Bounds on BeH₆⁸⁺ (centred octahedron, R = 1.5 bohr) carried over from other molecules

Two electrons move in the continuum around fixed nuclei: H(1) and H(2) are the poles of a regular octahedron and H(3), H(4), H(5) and H(6) go round its equator, all at a distance R from Be at its centre, where R = 1.5. In atomic units Ĥ = h₁ + h₂ + 1/r₁₂, with h = −∇²/2 − 4/r_Be − 1/r_H(1) − 1/r_H(2) − 1/r_H(3) − 1/r_H(4) − 1/r_H(5) − 1/r_H(6). Energies omit the nuclear repulsion, 6·4/1.5 + 12·1/2.1213 + 3·1/3 ≈ 22.657. The point group is Oh, with Be at (0, 0, 0) and H(1) at (0, 1.50, 0) and the others placed by symmetry. How well do certified results for other charges and sizes bound the energy E of its lowest singlet and triplet, with no new integral?

Bounds are rounded outwards (lower ones down, upper ones up), with L/κ and its weighted sum rounded down and the cost of missing charge up. Percentages come from the printed numbers.

Let another molecule have the certified lower bound L, and fit on some of these centres when enlarged κ times. Scaling gives κT − ΣZ/r + 1/r₁₂ ≥ L/κ with its charges Z, where T is the kinetic energy. Averaging over equivalent placings shares those charges out. From a library of solved molecules of comparable charge and size, a linear program picks some, with weights w that use no more repulsion than Ĥ has (Σw ≤ 1), and leave a share t = 1 − Σwκ ≥ 0 of T. If charges totalling z are missing once w is rounded down, they and tT are bounded like a hydrogenic atom, which costs z²/t for singlets and 5z²/(8t) for triplets. Then E is at least Σ wL/κ less that cost. Each row names a molecule, its charges and the centres that it is put on, and κ is the first two centres' distance here over that in the molecule (rounded up if irrational). The linear program is run with molecules of up to two, six and then seven centres, and a run is left out if it closes under a tenth of the remaining gap to the direct upper bound below.

singlets of diatomics | L | κ | Z at Be | Z at H(1) | L/κ | w
Li₂⁴⁺ (3, 3) on Be, H(1) | −10.670 | 1.5/3 = 0.5 | 3 | 0.5 | −21.340 | 0.121
Be₂⁶⁺ (4, 4) on H(1), H(3) | −18.805 | 2.12132/2.5 ≈ 0.84853 | 0 | 4/3 | −22.162 | 0.25
C₂¹⁰⁺ (6, 6) on Be, H(1) | −44.857 | 1.5/1.25 = 1.2 | 6 | 1 | −37.381 | 0.606
weighted sum |  | 0.9998325 | 3.999 | 5999/6000 | −30.7756 | 0.977

With z = 0.001 + 6·1/6000 and t = 0.0001675, E ≥ −30.7756 − 0.0239 = −30.7995.

singlets of up to five centres | L | κ | Z at Be | Z at H(1) | L/κ | w
BeLiHe⁷⁺ (3, 4, 2) on H(1), Be, H(2) | −20.364 | 1.5/1.5 = 1 | 4 | 5/6 | −20.364 | 4/13
B₃¹³⁺ (5, 5, 5) on H(1), Be, H(2) | −42.865 | 1.5/1 = 1.5 | 5 | 5/3 | −28.577 | 7/26
NC¹¹⁺ (7, 6) on Be, H(1) | −56.939 | 1.5/1 = 1.5 | 7 | 1 | −37.960 | 1/26
LiH₄⁵⁺ (3, 1, 1, 1, 1) on Be, H(1), H(3), H(2), H(5) | −10.481 | 1.5/2.5 = 0.6 | 3 | 2/3 | −17.469 | 5/13
weighted sum |  | 1 | 4 | 1 | −22.1385 | 1

No charge is missing, so E ≥ −22.1385. From above, the library's best singlet trial function for this shape, that of LiH₆⁷⁺ (3, 1, 1, 1, 1, 1, 1) on Be, H(1), H(2), H(3), H(4), H(5), H(6), with κ = 1, has T ≤ 7.351, 1/r₁₂ ≤ 1.580 and Σ1/r ≥ 5.399 at Be and 1.334 at H(1)/H(2)/H(3)/H(4)/H(5)/H(6), so E ≤ 7.351 + (1.580 − 4·5.399 − 6·1.334) ≤ −20.669.

triplets of diatomics | L | κ | Z at Be | Z at H(1) | L/κ | w
Li₂⁴⁺ (3, 3) on Be, H(1) | −10.670 | 1.5/3 = 0.5 | 3 | 0.5 | −21.340 | 0.121
Be₂⁶⁺ (4, 4) on H(1), H(3) | −18.805 | 2.12132/2.5 ≈ 0.84853 | 0 | 4/3 | −22.162 | 0.25
C₂¹⁰⁺ (6, 6) on Be, H(1) | −44.837 | 1.5/1.25 = 1.2 | 6 | 1 | −37.365 | 0.606
weighted sum |  | 0.9998325 | 3.999 | 5999/6000 | −30.7659 | 0.977

With z = 0.001 + 6·1/6000 and t = 0.0001675, E ≥ −30.7659 − 0.0150 = −30.7809.

triplets of up to five centres | L | κ | Z at Be | Z at H(1) | L/κ | w
B₃¹³⁺ (5, 5, 5) on H(1), Be, H(2) | −41.816 | 1.5/1 = 1.5 | 5 | 5/3 | −27.878 | 0.333
LiH₄⁵⁺ (3, 1, 1, 1, 1) on Be, H(1), H(3), H(2), H(5) | −8.336 | 1.5/2.5 = 0.6 | 3 | 2/3 | −13.894 | 0.519
BeH₄⁶⁺ (4, 1, 1, 1, 1) on Be, H(1), H(3), H(2), H(5) | −14.522 | 1.5/1.5 = 1 | 4 | 2/3 | −14.522 | 0.147
weighted sum |  | 0.9579 | 3.81 | 0.999 | −18.6291 | 0.999

With z = 0.19 + 6·0.001 and t = 0.0421, E ≥ −18.6291 − 0.5704 = −19.1995.

triplets of up to seven centres | L | κ | Z at Be | Z at H(1) | L/κ | w
LiH₆⁷⁺ (3, 1, 1, 1, 1, 1, 1) on Be, H(1), H(2), H(3), H(4), H(5), H(6) | −12.593 | 1.5/1.5 = 1 | 3 | 1 | −12.593 | 0.499
LiH₆⁷⁺ (3, 1, 1, 1, 1, 1, 1) on Be, H(1), H(2), H(3), H(4), H(5), H(6) | −9.112 | 1.5/3 = 0.5 | 3 | 1 | −18.224 | 0.5
weighted sum |  | 0.749 | 2.997 | 0.999 | −15.3960 | 0.999

With z = 1.003 + 6·0.001 and t = 0.251, E ≥ −15.3960 − 2.5351 = −17.9311. From above, the library's best triplet trial function for this shape, that of LiH₆⁷⁺ (3, 1, 1, 1, 1, 1, 1) on Be, H(1), H(2), H(3), H(4), H(5), H(6), with κ = 1, has T ≤ 5.974, 1/r₁₂ ≤ 0.756 and Σ1/r ≥ 3.806 at Be and 1.316 at H(1)/H(2)/H(3)/H(4)/H(5)/H(6), so E ≤ 5.974 + (0.756 − 4·3.806 − 6·1.316) ≤ −16.390.

Solving this system directly shows the losses. In brackets is each bound's distance from the direct upper bound, relative to the ionization energy (the ion's ground energy, from a separate trial function, less this level's upper bound: −12.000 + 21.655 = 9.655 for ¹A₁g, −12.000 + 16.971 = 4.971 for ³A₁g):

spin | direct enclosure | direct, without electron repulsion | carried lower bounds | carried upper bound
singlet | [−21.65696, −21.65562] | −24.004 (24%) | −30.7995 (95%), −22.1385 (5.0%) | −20.669 (10%)
triplet | [−16.97577, −16.97168] | −17.900 (19%) | −30.7809 (278%), −19.1995 (45%), −17.9311 (19%) | −16.390 (12%)

The carried bounds alone put the triplet at least 2.7379 above the singlet.